Delsarte–Yudin bounds for 16 particles on the sphere S² with the double-Gaussian potential exp(−r²) − 0.5 exp(−3r²)

N = 16 classical particles lie on the unit sphere in ℝ³, and r is the chord between two. The energy E sums exp(−r²) − 0.5 exp(−3r²) over all 120 pairs, and E₀ is its minimum. Particles may coincide.

Bounds are rounded outwards (lower ones down, upper ones up). Gaps and the slack on the trial come from the printed bounds, and shares of the slack are rounded so that they add up.

Write exp(−r²) − 0.5 exp(−3r²) as f(t), with t = x·y = 1 − r²/2. The zonal polynomials of S² are P₁ = t, P₂ = (3t² − 1)/2, P₃ = (5t³ − 3t)/2, P₄ = (35t⁴ − 30t² + 3)/8, P₅ = (63t⁵ − 70t³ + 15t)/8, … By the addition theorem, each structure factor S_k = 1 + (1/8) Σ_pairs P_k(t) is a sum of squares. For h = Σ c_k P_k,
E = 128 c₀ − 8 h(1) + Σ_pairs (f − h) + 8 Σ_(k≥1) c_k S_k,
so E₀ ≥ 128 c₀ − 8 h(1) if h ≤ f and c₁, c₂, … ≥ 0. Numerically f = 0.204 + 0.291 P₁ + 0.117 P₂ − 0.0115 P₃ − 0.0422 P₄ − 0.0313 P₅ − 0.0162 P₆ + … The negative P₃ term rules out h = f.

Linear programs find h, and interval arithmetic proves h ≤ f. The dual optimum (uncertified) gives a particle w partners at each contact point t, and its first negative S_k shows the least degree worth trying next.
degree | t (w) with w ≥ 0.01 | f(t) | lower bound | next S_k ≤ −0.002 (k ≤ 30) | seconds
1 | −0.067 (15) | 0.118 | 14.11 | S₂ = −6.4 | 0.04
2 | −1 (2), −0.112 (10.8), 1 (2.2) | 0.018, 0.108, 0.5 | 18.401 | S₅ = −0.93 | 0.03
5 | −0.97 (2.2), −0.096 (10.6), 1 (2.2) | 0.019, 0.111, 0.5 | 18.426 | – | 0.04

The best of 300 descents puts the particles on 6 sites, to within r = 0.02: 4 sites holding 3 and 2 sites holding 2. Pairs of sites lie at t = −0.993 (×2), −0.980 (×1), −0.111 (×1), −0.066 (×4), −0.004 (×2), 0.075 (×4), 0.118 (×1). Its S_k start 0.011, 0.053, 0.53, 8.8, 0.31, 1.8. Its verified energy gives 18.426 ≤ E₀ ≤ 18.597. Random positions average 24.451, so the correlation energy (the amount that the upper bound saves) is 5.854. Relative to the correlation energy, the gap is 77% at degree 1, 3.3% at 2 and 2.9% at 5.

A short certificate is exactly
h = 0.1749 + 0.241 P₁ + 0.084 P₂,
with h ≤ f proved on 8 subintervals. It has h(1) = 0.4999 against f(1) = 0.5, so E₀ ≥ 18.388. Its slack on the trial is 0.209. From unrounded values, the S_k supply 26.7% of that, including S₁ (9.7%) and S₂ (17.0%). The table shares out the rest, assigning the trial's pairs to the nearest local minimum of f − h.
t | P₁, P₂ | f | h | pairs | share of slack
−1 | −1, 1 | 0.0183 | 0.0179 | 21 | 9.9%
−0.111 | −0.111, −0.482 | 0.1078 | 0.1077 | 85 | 62.7%
1 | 1, 1 | 0.5000 | 0.4999 | 14 | 0.7%

The same h gives E₀ ≥ 0.08745N² − 0.24995N for every N.
N | lower | trial's sites × occupancy | upper
14 | 13.640 | 2×3 + 4×2 | 13.846
15 | 15.927 | 3×3 + 3×2 | 16.126
16 | 18.388 | 4×3 + 2×2 | 18.597
17 | 21.023 | 5×3 + 1×2 | 21.216
18 | 23.834 | 6×3 | 23.977

Must particles come close? If all pairs have r ≥ r₀, h ≤ f is only needed there, and degree 30 gives E ≥ 18.459 for r₀ = 0.05, E ≥ 18.562 for r₀ = 0.1 and E ≥ 18.929 for r₀ = 0.2. The last exceeds the upper bound, so every ground state has a pair with r < 0.2.